Twelve impenetrable particles of unequal masses

Point particles of masses 2, 2, 2, 2, 3, 4, 2, 3, 2, 4, 4 and 4 keep that order in a hard box of length 1. H = −Σ(1/mᵢ)∂ᵢ², and ψ vanishes at every contact, so this is a billiard in a 12-simplex. Bound its ground energy E, in units of π².

Bounds are rounded outwards (lower ones down, upper ones up). Percentages come from the printed bounds.

Equal masses m are free fermions with E = 650/m, and adding mass lowers E, so 325/2 ≤ E ≤ 325.

Let s₀, …, s₁₂ be the gaps. Their product φ is positive, and its local energy Hφ/φ, whose minimum is a lower bound (Barta), is 1/(s₀s₁) + 1/(s₁s₂) + 1/(s₂s₃) + 1/(s₃s₄) + 2/(3s₄s₅) + 1/(2s₅s₆) + 1/(s₆s₇) + 2/(3s₇s₈) + 1/(s₈s₉) + 1/(2s₉s₁₀) + 1/(2s₁₀s₁₁) + 1/(2s₁₁s₁₂). Apply AM–GM with the weights (8, 6, 6, 6, 5, 4, 7, 4, 7, 4, 5, 6)/68. The resulting monomial is least at s = (8, 14, 12, 12, 11, 9, 11, 11, 11, 11, 9, 11, 6)/136, so π²E ≥ 8×68³/(6⁶·8⁸·9¹⁸·11⁶⁶·12⁴⁶·14²⁸·15⁵·16¹⁶·20⁵·24⁶)^(1/68), or E ≥ 150.9.

Dropping the kinetic energy of every (k + 1)-th particle turns it into a wall that may stand anywhere. A block between walls costs e/length², and by Hölder the blocks together cost at least (Σ∛e)³. Unequal blocks are triangles and tetrahedra, certified by finite elements. Their e and all cube roots are rounded down.

k | frozen particles | blocks' masses and e | cost
1 | 1, 3, 5, 7, 9, 11 | (2) 1/2; (2) 1/2; (4) 1/4; (3) 1/3; (4) 1/4; (4) 1/4 | (0.793 + 0.793 + 0.629 + 0.693 + 0.629 + 0.629)³ ≥ 72.30
1 | 2, 4, 6, 8, 10, 12 | (2) 1/2; (2) 1/2; (3) 1/3; (2) 1/2; (2) 1/2; (4) 1/4 | (0.793 + 0.793 + 0.693 + 0.793 + 0.793 + 0.629)³ ≥ 90.76
2 | 1, 4, 7, 10 | (2, 2) 5/2; (3, 4) 1.450; (3, 2) 2.062; (4, 4) 5/4 | (1.357 + 1.131 + 1.272 + 1.077)³ ≥ 113.1
2 | 2, 5, 8, 11 | (2) 1/2; (2, 2) 5/2; (4, 2) 1.821; (2, 4) 1.821; (4) 1/4 | (0.793 + 1.357 + 1.221 + 1.221 + 0.629)³ ≥ 142.3
2 | 3, 6, 9, 12 | (2, 2) 5/2; (2, 3) 2.062; (2, 3) 2.062; (4, 4) 5/4 | (1.357 + 1.272 + 1.272 + 1.077)³ ≥ 123.3
3 | 1, 5, 9 | (2, 2, 2) 7; (4, 2, 3) 4.873; (4, 4, 4) 7/2 | (1.912 + 1.695 + 1.518)³ ≥ 134.6
3 | 2, 6, 10 | (2) 1/2; (2, 2, 3) 6.125; (2, 3, 2) 6.265; (4, 4) 5/4 | (0.793 + 1.829 + 1.843 + 1.077)³ ≥ 170.2
3 | 3, 7, 11 | (2, 2) 5/2; (2, 3, 4) 4.953; (3, 2, 4) 4.873; (4) 1/4 | (1.357 + 1.704 + 1.695 + 0.629)³ ≥ 156.1
3 | 4, 8, 12 | (2, 2, 2) 7; (3, 4, 2) 5.043; (2, 4, 4) 4.581 | (1.912 + 1.714 + 1.660)³ ≥ 147.7

Each particle moves in k of its k + 1 rows, so E ≥ 72.30 + 90.76 ≥ 163.0, E ≥ (113.1 + 142.3 + 123.3)/2 ≥ 189.3 and E ≥ (134.6 + 170.2 + 156.1 + 147.7)/3 ≥ 202.8. From above, try Πsᵃ, with a power a for each gap.

gap | adjacent Σ1/m | a | Σ(1/m)/(2a − 1) | mean s
s₀ | 1/2 | 5/4 | 1/3 | 3.5/49 = 0.071
s₁ | 1/2 + 1/2 = 1 | 3/2 | 1/2 | 4/49 = 0.082
s₂ | 1/2 + 1/2 = 1 | 3/2 | 1/2 | 4/49 = 0.082
s₃ | 1/2 + 1/2 = 1 | 3/2 | 1/2 | 4/49 = 0.082
s₄ | 1/2 + 1/3 = 5/6 | 3/2 | 5/12 | 4/49 = 0.082
s₅ | 1/3 + 1/4 = 7/12 | 5/4 | 7/18 | 3.5/49 = 0.071
s₆ | 1/4 + 1/2 = 3/4 | 3/2 | 3/8 | 4/49 = 0.082
s₇ | 1/2 + 1/3 = 5/6 | 3/2 | 5/12 | 4/49 = 0.082
s₈ | 1/3 + 1/2 = 5/6 | 3/2 | 5/12 | 4/49 = 0.082
s₉ | 1/2 + 1/4 = 3/4 | 3/2 | 3/8 | 4/49 = 0.082
s₁₀ | 1/4 + 1/4 = 1/2 | 5/4 | 1/3 | 3.5/49 = 0.071
s₁₁ | 1/4 + 1/4 = 1/2 | 5/4 | 1/3 | 3.5/49 = 0.071
s₁₂ | 1/4 | 1 | 1/4 | 3/49 = 0.061

With Σ(2a + 1) = 49 and the fourth column's sum, Dirichlet's integral gives π²E ≤ 48×47×(185/36)/4. A polynomial factor improves on it:

degree | terms | E ≤ | excess over 202.8 | time
0 | 1 | 293.7 | 45% | 10 ms
1 | 13 | 291.3 | 44% | 10 ms
2 | 91 | 270.0 | 33% | 30 ms
3 | 455 | 264.3 | 30% | 0.6 s

So 202.8 ≤ E ≤ 264.3, where the lower bound is that of k = 3. The last trial state has the mean gaps (0.069, 0.087, 0.088, 0.087, 0.083, 0.073, 0.079, 0.081, 0.081, 0.079, 0.069, 0.068, 0.056).